Making a bootstrap see the offset charge of a loop of three Josephson junctions

Superconducting islands 1 and 2 and the ground, 0, are joined by the junctions 1–0, 1–2 (flux phase π) and 2–0 (two pairs at a time). A junction of the default area, 1, has capacitance C and Josephson energy 0.5, in units of e²/2C. H = 4(n − g)ᵀc⁻¹(n − g) + V, where c is the capacitance matrix in units of C, nⱼ = −i ∂/∂φⱼ counts Cooper pairs, with no cut-off, the offset charges are g = (0.25, 0.25), and
  V = −0.5 cos φ₁ + 0.5 cos(φ₁ − φ₂) − 0.5 cos 2φ₂.
Bound the ground energy E₀.

Bounds, including those on the charging energy, ε and the shift, are rounded outwards (lower ones down, upper ones up). Gaps and percentages come from the printed numbers.

Here c = [2, −1; −1, 2], so the charging energy at g = 0 is (8n₁² + 8n₁n₂ + 8n₂²)/3. With the offsets it is (16n₁² + 16n₁n₂ + 16n₂² − 12n₁ − 12n₂ + 3)/6. With uⱼ = exp(iφⱼ), n − g has the same commutators as n, so squares alone can't prove more than the ground energy at g = 0. But charges are integers, which makes each of these products P nonnegative:
  n₁(n₁ − 1), n₂(n₂ − 1), (n₁ + n₂)(n₁ + n₂ − 1), (n₁ − n₂)(n₁ − n₂ − 1)

Subtracting
  0.3n₁(n₁ − 1) + 0.3n₂(n₂ − 1) + 1.3(n₁ + n₂)(n₁ + n₂ − 1)
leaves the charging energy (32n₁² + 2n₁n₂ + 32n₂² − 12n₁ − 12n₂ + 15)/30, which is at least 0.4272 for all real n. Its offset can only raise the energy, so E₀ ≥ 0.4272 + min ε, where ε is the local energy of any exp F under (16n₁² + n₁n₂ + 16n₂²)/15 + V. Take
  F = 0.36 cos φ₁ − 0.15 cos(φ₁ − φ₂) + 0.12 cos 2φ₂
  ∂₁F = −0.36 sin φ₁ + 0.15 sin(φ₁ − φ₂)
  ∂₂F = −0.15 sin(φ₁ − φ₂) − 0.24 sin 2φ₂
  ε = −0.12309 − 0.116 cos φ₁ + 0.0558 cos φ₂ + 0.06912 cos 2φ₁ + 0.0372 cos(φ₁ + φ₂) + 0.19 cos(φ₁ − φ₂) + 0.012 cos 2φ₂ − 0.0558 cos(2φ₁ − φ₂) + 0.00288 cos(φ₁ + 2φ₂) − 0.00288 cos(φ₁ − 2φ₂) + 0.02325 cos(2φ₁ − 2φ₂) − 0.0372 cos(φ₁ − 3φ₂) + 0.03072 cos 4φ₂
A sum of squares proves ε ≥ −0.43, so E₀ ≥ −0.0028. On the charge states (−1, 1), (0, 0), (0, 1), (1, −1), (1, 0),
  H = [19/6, 0.25, −0.25, 0, 0; 0.25, 0.5, 0, 0.25, −0.25; −0.25, 0, 7/6, 0, 0.25; 0, 0.25, 0, 19/6, 0; 0, −0.25, 0.25, 0, 7/6],
and the vector (−0.1, 1, −0.14, −0.09, 0.36) gives E₀ ≤ 0.364.

Level L imposes ⟨O†O⟩ ≥ 0 on products of up to L of V's exponentials, or up to L − 1 and one charge, and ⟨O†PO⟩ ≥ 0 on products of up to L − 1. The duals are checked exactly. The gap is the distance to the best upper bound, relative to the shift E₀(g) − E₀(0) ≈ 0.439.

L | free moments | lower bound without P | with P | gap | seconds
1 | 23 | −0.26 | 0.005 | 0.75 | 0.04
2 | 138 | −0.1057 | 0.3272 | 0.015 | 1

A trial state with all |nⱼ| ≤ 15 gives E₀ ≤ 0.3337. At g = 0, the last bound without P and a similar trial state put E₀(0) in [−0.1057, −0.1049], so the shift lies in [0.4321, 0.4394]. At level 2 the heaviest term with P is about 1.1 O†PO, with P = (n₁ + n₂)(n₁ + n₂ − 1) and O ≈ 1 − 0.1u₁⁻¹ + 0.1u₁u₂⁻¹ − 0.1u₁⁻¹u₂, rounded to tenths and without any smaller terms.

kept at level 2 (selected cases) | lower bound | part of the full gain
no P | −0.1057 | 0%
only ⟨P⟩ ≥ 0 | 0.2233 | 76.0%
only single islands' P | 0.2091 | 72.7%
only P = n₁(n₁ − 1) | 0.0039 | 25.3%
only P = n₂(n₂ − 1) | 0.0101 | 26.7%
only P = (n₁ + n₂)(n₁ + n₂ − 1) | 0.2515 | 82.5%
everything | 0.3272 | 100%

The last optimum without P has ⟨n⟩ = g, and its least ⟨P⟩ is ⟨(n₁ + n₂)(n₁ + n₂ − 1)⟩ = −0.23, which no integer charge allows.

As the first offset varies, with the products P shifted to follow it:

g₁ | E₀, from level 2 and a trial state
0 | [0.0521, 0.0539]
0.2 | [0.2593, 0.2643]
0.4 | [0.4052, 0.4148]
0.6 | [0.1712, 0.1740]
0.8 | [0.0206, 0.0224]